Exactly solvable pieces for the spin-1/2 Heisenberg model on a bond-depleted face-centred cubic lattice, J = (2/3, 3/4, 1)

Spins 1/2 sit on an infinite face-centred cubic lattice with 1/3 of its bonds removed. Its 3D cell has four sites (A1 to A4), and A2(−1,1,0) is A2 shifted by (−1,1,0) cells. Each cell's 16 bonds form three symmetry classes:
class 1, J₁ = 2/3: A1–A2, A1–A2(−1,1,0), A1–A4, A1–A4(1,1,0), A2–A3(1,0,0), A2–A3(0,−1,0), A3–A4(1,0,−1), A3–A4(0,1,−1) (making separate nets)
class 2, J₂ = 3/4: A1–A2(0,1,0), A1–A4(0,1,0), A2–A3, A3–A4(0,0,−1) (making chains)
class 3, J₃ = 1: A1–A1(1,0,0), A2–A2(0,1,0), A3–A3(1,0,0), A4–A4(0,1,0) (making chains)
H = Σ J Sᵢ·Sⱼ counts each bond once, with ħ = 1. Bound the ground-state energy per site, e.

Decimal bounds are rounded outwards (lower ones down, upper ones up). Gaps and percentages come from the printed numbers.

Let cₖ be the mean of ⟨S·S⟩ over class k. The classes have 2, 1 and 1 bonds per site, so e = (4/3)c₁ + (3/4)c₂ + c₃. An operator inequality on a small piece, averaged over its symmetry copies, constrains c₁, c₂ and c₃ in any state. Minimizing e under such constraints gives a lower bound. A piece's sites are numbered as listed, and a sum of spins shares its letter with its quantum number.

Single bonds allow −3/4 ≤ c₁, c₂, c₃ ≤ 1/4, so e ≥ −37/16, with the optimum c = (−3/4, −3/4, −3/4).

Stars.
(a) On the four-arm star {A1, A1(1,0,0), A1(−1,0,0), A2(0,1,0), A4(0,1,0)}, K = S₂+S₃+S₄+S₅ and T = S₁+K give S₁·K = (1/2)T(T+1) − (1/2)K(K+1) − 3/8, with minimum −3/2 at (K, T) = (2, 3/2) (next −1 at (1, 1/2), then 0 at (0, 1/2)). Its bonds 1–4, 1–5 (class 2) and 1–2, 1–3 (class 3) give 2c₂ + 2c₃ ≥ −3/2, which the last optimum's −3 violates.
(b) On the six-arm star {A1, A2, A4, A1(1,0,0), A1(−1,0,0), A2(−1,1,0), A4(1,1,0)}, K = S₂+…+S₇ and T = S₁+K give S₁·K = (1/2)T(T+1) − (1/2)K(K+1) − 3/8, with minimum −2 at (K, T) = (3, 5/2) (next −3/2 at (2, 3/2), then −1 at (1, 1/2)). Its bonds 1–2, 1–3, 1–6, 1–7 (class 1) and 1–4, 1–5 (class 3) give 4c₁ + 2c₃ ≥ −2, which the last optimum's −9/2 violates.
(c) On the eight-arm star {A1, A2, A4, A1(1,0,0), A1(−1,0,0), A2(0,1,0), A4(0,1,0), A2(−1,1,0), A4(1,1,0)}, K = S₂+…+S₉ and T = S₁+K give S₁·K = (1/2)T(T+1) − (1/2)K(K+1) − 3/8, with minimum −5/2 at (K, T) = (4, 7/2) (next −2 at (3, 5/2), then −3/2 at (2, 3/2)). Its bonds 1–2, 1–3, 1–8, 1–9 (class 1), 1–6, 1–7 (class 2) and 1–4, 1–5 (class 3) give 4c₁ + 2c₂ + 2c₃ ≥ −5/2, which the last optimum's −6 violates.
By (a), (b) and (c), e = (1/6)(2c₂ + 2c₃) + (1/8)(4c₁ + 2c₃) + (5/24)(4c₁ + 2c₂ + 2c₃) ≥ −1/4 − 1/4 − 25/48 = −49/48, now at c = (−1/4, −1/4, −1/2).

Simplices.
(d) On the triangle {A1, A2, A2(0,1,0)}, T = S₁+S₂+S₃ gives S₁·S₂ + S₁·S₃ + S₂·S₃ = (1/2)T(T+1) − 9/8, with minimum −3/4 at T = 1/2 (next 3/4 at 3/2). Its bonds 1–2 (class 1), 1–3 (class 2) and 2–3 (class 3) give c₁ + c₂ + c₃ ≥ −3/4, which the last optimum's −1 violates.
The new optimum also rests on a piece of an earlier kind.
(e) The four-arm star {A1, A2, A4, A2(−1,1,0), A4(1,1,0)} has the levels of (a). Its four bonds of class 1 give 4c₁ ≥ −3/2, which the last optimum's −1 satisfies.
By (e), (b) and (d), e = (1/48)(4c₁) + (1/8)(4c₁ + 2c₃) + (3/4)(c₁ + c₂ + c₃) ≥ −1/32 − 1/4 − 9/16 = −27/32, now at c = (−3/8, −1/8, −1/4).

Complete multipartite pieces gain nothing, as c = (−3/8, −1/8, −1/4) still satisfies both inequalities kept for these pieces: 2c₁ + 2c₂ ≥ −2, from equal weights on the square {A1, A3, A2, A2(0,1,0)} (opposite corners first); and 2c₁ + 2c₃ ≥ −2, from equal weights on the square {A1, A2(−1,0,0), A1(−1,0,0), A2(−1,1,0)} (opposite corners first).

Pieces with weighted inner bonds.
(f) On the bow tie {A1, A1(1,0,0), A4(1,1,0), A1(−1,0,0), A2(−1,1,0)}, K = S₂+S₃, L = S₄+S₅, M = K+L and T = S₁+M give 2S₁·M + S₄·S₅ + S₂·S₃ = T(T+1) − M(M+1) + (1/2)L(L+1) + (1/2)K(K+1) − 9/4, with minimum −5/2 at (K, L, M, T) = (0, 1, 1, 1/2) and (1, 1, 2, 3/2) (next −3/2 at (0, 0, 0, 1/2) and (1, 1, 1, 1/2)), up to swapping like groups of sites. Its bonds 1–3, 1–5 (class 1), 2–3, 4–5 (class 2) and 1–2, 1–4 (class 3), counted with their weights, give 4c₁ + 2c₂ + 4c₃ ≥ −5/2, which the last optimum's −11/4 violates.
(g) On the 7-site piece {A1, A2, A4, A1(1,0,0), A4(1,1,0), A1(−1,0,0), A2(−1,1,0)}, K = S₄+S₅, L = S₆+S₇, M = S₂+S₃+K+L and T = S₁+M give 2S₁·M + S₆·S₇ + S₄·S₅ = T(T+1) − M(M+1) + (1/2)L(L+1) + (1/2)K(K+1) − 9/4, with minimum −7/2 at (K, L, M, T) = (0, 0, 1, 1/2), (0, 1, 2, 3/2) and (1, 1, 3, 5/2) (next −5/2 at (0, 1, 1, 1/2) and (1, 1, 2, 3/2)), up to swapping like groups of sites. Its bonds 1–2, 1–3, 1–5, 1–7 (class 1), 4–5, 6–7 (class 2) and 1–4, 1–6 (class 3), counted with their weights, give 8c₁ + 2c₂ + 4c₃ ≥ −7/2, which the last optimum's −17/4 violates.
(h) On the four-triangle windmill {A1, A2, A2(0,1,0), A4, A4(0,1,0), A1(1,0,0), A4(1,1,0), A1(−1,0,0), A2(−1,1,0)}, K = S₂+S₃, L = S₄+S₅, M = S₆+S₇, N = S₈+S₉, P = K+L+M+N and T = S₁+P give 2S₁·P + S₈·S₉ + S₆·S₇ + S₄·S₅ + S₂·S₃ = T(T+1) − P(P+1) + (1/2)N(N+1) + (1/2)M(M+1) + (1/2)L(L+1) + (1/2)K(K+1) − 15/4, with minimum −4 at (K, L, M, N, P, T) = (0, 0, 0, 1, 1, 1/2), (0, 0, 1, 1, 2, 3/2), (0, 1, 1, 1, 3, 5/2) and (1, 1, 1, 1, 4, 7/2) (next −3), up to swapping like groups of sites. Its four class-1, four class-2 and four class-3 bonds, counted with their weights, give 8c₁ + 6c₂ + 6c₃ ≥ −4, which the last optimum's −21/4 violates.
By (f), (g) and (h), e = (1/12)(4c₁ + 2c₂ + 4c₃) + (1/24)(8c₁ + 2c₂ + 4c₃) + (1/12)(8c₁ + 6c₂ + 6c₃) ≥ −5/24 − 7/48 − 1/3 = −11/16, now at c = (−1/4, 1/12, −5/12).

Trial states give upper bounds.
Put A2, A3 and A4 down and A1 up, reversing with each step along the first or second axis. Then 8 of 8, 0 of 4 and 4 of 4 bonds are antiparallel, so c = (−1/4, 1/4, −1/4) and e ≤ −19/48 < −0.3958.
On each antiparallel bond, with i up and j down, now apply exp(−2iθ SˣᵢSʸⱼ), and write s = sin θ, u = cos θ. These gates commute, and a partner of spin S shortens a site's mean spin by u^(2S). Summing 2S over a site's partners gives m = 6. With g = uᵐ⁻¹, a gated bond's ⟨S·S⟩ is multiplied by gᵢgⱼ + s(gᵢ + gⱼ), and any other's by u^(2S) for each partner that its ends don't share:
  c₁ = −(1/4)u¹⁰ − (1/2)su⁵
  c₂ = (1/4)u⁸
  c₃ = −(1/4)u¹⁰ − (1/2)su⁵
At s = 0.22, c ≈ (−0.29225, 0.20500, −0.29225) and e ≤ −0.5281.
Or isolate the bonds {A1, A1(1,0,0)}, {A2, A2(0,1,0)}, {A3, A3(1,0,0)} and {A4, A4(0,1,0)}, repeated by (1,1,0), (1,−1,0) and (0,0,1). Rotation-averaged ground states make all other bonds vanish. So e ≤ (−4 × 3/4)/8 = −3/8 = −0.375.

Each row keeps the pieces above it, except in the last column. Gaps run from the exact fractions above to the −0.5281 of the gated state, relative to its magnitude.
pieces added | inequalities kept for these pieces (the strongest for each left side) | e ≥ | gap | e ≥ from these and single bonds
single bonds | 6 | −2.3125 | 338% | −2.3125
stars | 18 | −1.0209 | 93% | −1.0209
simplices | 1 | −0.8438 | 60% | −1.0625
complete multipartite pieces | 2 | −0.8438 | 60% | −1.6459
pieces with weighted inner bonds | 66 | −0.6875 | 30% | −0.6875
The last column also rests on:
  for simplices, e = (1/3)c₁ + (1/4)(−c₂) + (c₁ + c₂ + c₃) ≥ −1/4 − 1/16 − 3/4 = −17/16
  for complete multipartite pieces, e = (5/12)c₃ + (3/8)(2c₁ + 2c₂) + (7/24)(2c₁ + 2c₃) ≥ −5/16 − 3/4 − 7/12 = −79/48
Of the inequalities kept in all rows together, 77 aren't printed above, as no bound in the table needs them.

So −0.6875 ≤ e ≤ −0.5281. The gated state leaves slack 0.5720 in (f), 0.4030 in (g) and 1.1385 in (h). Multiplied by 1/12, 1/24 and 1/12, that is 30%, 11% and 60% of the gap of 0.1594 (101% in all, owing to rounding). With e ≤ −0.5281, single bonds and the lettered inequalities force −0.375 ≤ c₁ ≤ 0.167; c₂ ≥ −0.555.

Varying J₁ alone also uses:
  2c₃ ≥ −1, from equal weights on the two-arm star {A1, A1(1,0,0), A1(−1,0,0)}
  2c₁ + 2c₂ + 5c₃ ≥ −11/4, from weights 2 (1–2, 1–3, 1–4, 1–5) and 1 (4–5) on the 5-site piece {A1, A1(1,0,0), A1(−1,0,0), A2, A2(0,1,0)}
  2c₁ + 4c₂ + 4c₃ ≥ −5/2, from weights 2 (1–2, 1–3, 1–4, 1–5) and 1 (2–3, 4–5) on the bow tie {A1, A1(1,0,0), A2(0,1,0), A1(−1,0,0), A4(0,1,0)}
The bound is then a broken line:
J₁ | optimal c | e ≥
0 to 3/16 | (1/4, −1/4, −1/2) | −11/16 + (1/2)J₁
3/16 to 11/48 | (0, −1/8, −1/2) | −19/32
11/48 to 17/36 | (−1/20, −7/60, −29/60) | −137/240 − (1/10)J₁
17/36 to 7/12 | (−1/8, 0, −1/2) | −1/2 − (1/4)J₁
7/12 to 5/6 | (−1/4, 1/12, −5/12) | −17/48 − (1/2)J₁
5/6 to 2 | (−3/8, −1/12, −1/12) | −7/48 − (3/4)J₁